Bosons with attraction between neighbours on the stacked kagome lattice at filling 1/2

Each site of the infinite stacked kagome lattice (kagome layers directly above one another) holds any number of bosons, n = b†b. A site has 4 in-plane bonds and 2 interlayer bonds.
H = −Σ_in-plane K_ij − Σ_interlayer K_ij − (2/3) Σ_in-plane n_i n_j − (2/3) Σ_interlayer n_i n_j + Σ u_i, with K_ij = b_i†b_j + h.c. and u = 8n(n − 1).
Bound e, the lowest energy per site at mean density ⟨n⟩ = 1/2.

Bounds and percentage ranges are rounded outwards (lower ends down, upper ends up). Gaps and other percentages come from the printed numbers.

Anderson's bound writes H as a sum of overlapping cluster Hamiltonians h, each at least its lowest level. A chemical potential handles the density: replacing u by v = u + 4n shifts e by 2. Each h conserves N = Σ n, so small N can be diagonalized (levels at or near the minimum are rounded down, to certified floors). For the tail of large N, h is bounded by a sum of one-site floors, since ±K_ij ≤ n_i + n_j, and 2n_i n_j ≤ n_i² + n_j².
An in-plane bond has h = −K₁₂ − (2/3)n₁n₂ + (1/6)(v₁ + v₂). On |1, 1⟩, |2, 0⟩ (symmetrized) it is [2/3, −2; −2, 4]. For N = 0…2 the lowest levels are 0, −0.3334, −0.27. For whole n the floor is n² − (5/3)n ≥ n − 5/3 on each end, so h ≥ N − 10/3, which is at least −0.3334 from N = 3 on.
An interlayer bond has the same h as an in-plane bond.
So e ≥ −2 + 2 × (−0.3334) − 0.3334 ≥ −3.001.

For the star of bonds around a site, let h be 0.52u + 2.16n at the centre, plus the mean of 0.32u + 1.42n − 2K − (4/3)n n_centre over its 4 in-plane neighbours, plus the mean of 0.16u + 0.71n − K − (2/3)n n_centre over its 2 interlayer neighbours. For N = 0…6 the lowest levels are 0, −0.264, −0.436, −0.5232, −0.523, −0.423, −0.2, and none is below 0.194 from there to N = 12. For whole n the floor is 3.16n² − 5n ≥ 0.7n − 2.54 on the centre, (71/150)n² − 0.785n ≥ 0.7n − 323/300 on each of 4 tips and (71/150)n² − 0.785n ≥ 0.7n − 323/300 on each of 2 tips, so h ≥ 0.7N − 9, which is at least 0.1 from N = 13 on. The stars add up to H with u replaced by u + 4.29n, so e ≥ −2.145 − 0.5232 ≥ −2.669.

Trial states bound e from above. The best Gutzwiller product of one-site states that was found has probabilities P(0), P(1), … ≈ 0.527, 0.447, 0.026, <0.001, … with |⟨b⟩| = 0.64. From its unrounded amplitudes, on-site energy 0.432, neighbours' interaction −0.5 and hopping −2.479 give e ≤ −2.547. Products of clusters of 2 sites, holding 1/2 of the interlayer bonds, give −2.550. Those of 3 sites, holding 1/2 of the in-plane bonds, give −2.554.

In the table, a cluster's bonds first have equal weights within a class, each with its share of its ends. Then each u, n, K_ij and n_i n_j gets its own weight. The chemical potential is optimized for every entry. Sectors up to the listed N (lower for a row's smaller clusters) are certified one by one, on symmetric states, which hold the lowest level by Perron–Frobenius. A star's rim is the bonds among its tips. Gaps from the reweighted bounds to −2.554 are relative to T = 2.48, the size of the hopping energy in the cluster product.
clusters | sites | N ≤ | states in the largest sector | e ≥ (equal) | e ≥ (reweighted) | gap | seconds
bonds | 2, 2 | 24 | 13 | −3.001 | −3.001 | 18% | 0.2
triangles + interlayer bonds | 3, 2 | 10 | 14 | −2.856 | −2.812 | 10% | 0.3
4-rings | 4 | 6 | 24 | −2.789 | −2.789 | 9.5% | 0.05
stars | 7 | 12 | 1197 | −2.669 | −2.669 | 4.6% | 0.9
stars with their rims | 7 | 12 | 2058 | −2.676 | −2.668 | 4.6% | 1

Once averaged over the lattice's symmetries, a state has the same ⟨n⟩, ⟨u⟩ and ⟨K⟩ throughout each class, and reweighting exploits that. The optimum of the equally weighted stars with their rims has these uncertified averages:
part | averages | its best share of the class's u or K
α: 1 site of degree 6 | ⟨n⟩ = 0.50, ⟨u⟩ = 0.339 | 0.47
β: 4 sites of degree 2 | ⟨n⟩ = 0.50, ⟨u⟩ = 0.311 | 0.37
γ: 2 sites of degree 1 | ⟨n⟩ = 0.50, ⟨u⟩ = 0.307 | 0.16
4 in-plane bonds α–β | ⟨K⟩ = 0.85 | 0.87
2 interlayer bonds α–γ | ⟨K⟩ = 0.87 | 1.00
2 in-plane bonds β–β | ⟨K⟩ = 0.90 | 0.13
After reweighting, ⟨u⟩ = 0.334 on sites, ⟨K⟩ = 0.86 on in-plane bonds and ⟨K⟩ = 0.86 on interlayer bonds. Leaving the weights of n, of u or of the bonds unoptimized gives −2.669, −2.670 or −2.676. With all weights free, also making equivalent sites agree on every P(n) up to n = 4 adds nothing visible. At the reweighted optimum (−2.668) the 7-site cluster has N = 3 and 4 with weights 0.50 and 0.50, and P(n) ≈ 0.521, 0.459, 0.020, <0.001, … on a site of degree 6, against 0.526, 0.449, 0.025, <0.001, … in the cluster product. Thus −2.668 ≤ e ≤ −2.554, and the Gutzwiller bound is too high by 0.28% to 4.9% of T.

With the hopping scaled by s, using reweighted stars with their rims:
s | e ≥ | Gutzwiller e ≤ | its largest |⟨b⟩|
1/4 | −1.044 | −0.911 | 0.55
1/2 | −1.441 | −1.396 | 0.59
3/4 | −2.036 | −1.946 | 0.62
5/4 | −3.328 | −3.182 | 0.66
3/2 | −4.007 | −3.841 | 0.67
2 | −5.403 | −5.208 | 0.68
As e is concave in s, the true hopping energy at s = 1 is at least (−5.403 + 2.554)/1 = −2.849 and at most (−2.554 + 1.441)/0.5 = −2.226.